Casimir bounds for Ni₇Cu₄Cr₂ as a 13-site fragment of the body-centred cubic lattice

Sites 1…6, 10 are Ni²⁺ (s = 1); sites 7, 8, 9, 11 are Cu²⁺ (s = 1/2); sites 12, 13 are Cr³⁺ (s = 3/2). H = Σ J Sᵢ·Sⱼ over 16 bonds (model values, cm⁻¹):
J = 60 on 3–7, 4–7, 5–8, 6–8, 7–10, 8–10
J = 40 on 7–11, 8–9
J = 20 on 9–12, 10–12, 10–13, 11–13
J = −4 on 1–3, 1–4, 2–5, 2–6
Bound E₀, the lowest of its 559,872 energies, by splitting H into solvable pieces.

Bounds, including those in the coupled state's steps, are rounded outwards (lower ones down, upper ones up). Gaps, the slack and its shares come from the printed numbers.

If H is a sum of pieces, E₀ is at least the sum of their lowest eigenvalues. S(A) sums the spins on the sites A, so S(A)² = Σ s(s+1) + 2Σ Sᵢ·Sⱼ. Two such spins of sizes a and b, coupled to c (written a ⊗ b → c), have S(A)·S(B) = [c(c+1) − a(a+1) − b(b+1)]/2. Images are under the 8 symmetries generated by (5 6), (3 4) and (1 2)(3 5)(4 6)(7 8)(9 11)(12 13).

Minimizing each bond, E₀ ≥ −4×4×1×1 − 6×60×(1/2)×(1 + 1) − 2×40×(1/2)×(1/2 + 1) − 2×20×(1/2)×(3/2 + 1) − 2×20×1×(3/2 + 1) = −586. That would need S₁₀·S(7,8,12,13) = −2×1 − 2×2.5 = −7, below its minimum −5.

A star is a site with some of its neighbours. A linear program shares the couplings among stars:
  40 S₇·S(3,4,10,11) ≥ −40×(1/2)×(7/2 + 1) = −90; likewise S₈·S(5,6,9,10)
  20 S₇·S(3,4,10) ≥ −20×(1/2)×(3 + 1) = −40; likewise S₈·S(5,6,10)
  20 S₁₀·S(12,13) ≥ −20×1×(3 + 1) = −80
  −4 S₁·S₃ ≥ −4×1×1 = −4; likewise S₁·S₄, S₂·S₅ and S₂·S₆
  20 S₉·S₁₂ ≥ −20×(1/2)×(3/2 + 1) = −25; likewise S₁₁·S₁₃
Pairs in several pieces get their full J: 40 + 20 = 60 on 3–7, 7–10 (and pairs equivalent by symmetry). So E₀ ≥ −2×90 − 2×40 − 80 − 4×4 − 2×25 = −406. Bicliques such as S(1,7)·S(3,4) gain nothing.

Any state's mean energy bounds E₀ from above. A collinear state with 7, 8, 12, 13 down satisfies every bond and gives −8×30 − 2×15 − 2×10 − 4×4 = −306. In a coupled state Sᵢ acts as gᵢS(A) (projection theorem), with g = 1 at first. Joining A to B adds the energy K times the product S(A)·S(B), where K = Σ J gᵢgⱼ over the bonds between them:
  Align S(3,4) to 2: g = 1/2.
  Align S(5,6,9,10) to 7/2: g = 1/7 for s = 1/2 and 2/7 for s = 1.
  S(5,6,9,10) with S₈, 7/2 ⊗ 1/2 → 3: product (12 − 15.75 − 0.75)/2 = −2.25, K = 3×60×(2/7) + 40×(1/7) = 400/7, energy −900/7; g scales by (15.75 − 2.25)/12 = 9/8 and −1/8.
  S₂ with S(5,6,8,9,10), 1 ⊗ 3 → 4: product (20 − 2 − 12)/2 = 3, K = −2×4×(9/28) = −18/7, energy −54/7; g scales by (2 + 3)/20 = 1/4 and 3/4.
  S(2,5,6,8,9,10) with S₁₂, 4 ⊗ 3/2 → 5/2: product (8.75 − 20 − 3.75)/2 = −7.5, K = 20×(27/224) + 20×(27/112) = 405/56, energy −6075/112; g scales by (20 − 7.5)/8.75 = 10/7 and −3/7.
  S(2,5,6,8,9,10,12) with S₁₁, 5/2 ⊗ 1/2 → 3: product (12 − 8.75 − 0.75)/2 = 1.25, K = 0, energy 0; g scales by (8.75 + 1.25)/12 = 5/6 and 1/6.
  S(2,5,6,8…12) with S₁₃, 3 ⊗ 3/2 → 3/2: product (3.75 − 12 − 3.75)/2 = −6, K = 20×(225/784) + 20×(1/6) = 5335/588, energy −5335/98; g scales by (12 − 6)/3.75 = 8/5 and −3/5.
  S(2,5,6,8…13) with S(3,4), 3/2 ⊗ 2 → 7/2: product (15.75 − 3.75 − 6)/2 = 3, K = 0, energy 0; g scales by (3.75 + 3)/15.75 = 3/7 and 4/7.
  S(2…6,8…13) with S₇, 7/2 ⊗ 1/2 → 3: product (12 − 15.75 − 0.75)/2 = −2.25, K = 2×60×(2/7) + 60×(135/686) + 40×(4/35) = 17378/343, energy < −113.995; g scales by (15.75 − 2.25)/12 = 9/8 and −1/8.
  S₁ with S(2…13), 1 ⊗ 3 → 4: product (20 − 2 − 12)/2 = 3, K = −2×4×(9/28) = −18/7, energy −54/7.
So E₀ ≤ −900/7 − 2×54/7 − 6075/112 − 5335/98 − 113.995 < −366.67, with S = 4.

method | certified E₀ | relative gap to −385.26
16 bonds | ≥ −586.00 | 52%
+ 43 stars | ≥ −406.00 | 5.4%
+ 4 bicliques | ≥ −406.00 | 5.4%
+ mixtures of S(A)², S(B)², S(A)·S(B) on pairs, ≤ 6 connected sites, stars or bicliques (0.3 s) | ≥ −406.00 | 5.4%
SDP, ⟨O†O⟩ ≥ 0 for O linear in the spins (31 moments, <0.1 s) | ≥ −709.54 | 84%
SDP, O quadratic (822 moments, 1 s) | ≥ −386.47 | 0.31%
collinear | ≤ −306.00 | 21%
coupled | ≤ −366.67 | 4.8%
matrix-product state (80 multiplets kept, S = 4, 1 s) | ≤ −385.26 | 0

Uncertified ⟨Sᵢ·Sⱼ⟩, averaged over images, in the matrix-product state (coupled state in brackets): 0.93 (0.96) on 1–3, −0.68 (−0.64) on 3–7, −0.56 (−0.54) on 7–10, −0.25 (−0.29) on 7–11, −1.15 (−0.95) on 9–12, −1.82 (−1.76) on 10–12. The last split's slack, −385.26 + 406 = 20.74, divides among its pieces by how far their means in that state (from unrounded correlations) exceed their minima:
piece | mean | minimum | share with images
20 S₁₀·S(12,13) | −72.8 | −80 | 35%
40 S₇·S(3,4,10,11) | −87.16 | −90 | 27%
20 S₉·S₁₂ | −23.05 | −25 | 19%
20 S₇·S(3,4,10) | −38.57 | −40 | 14%
−4 S₁·S₃ | −3.72 | −4 | 5%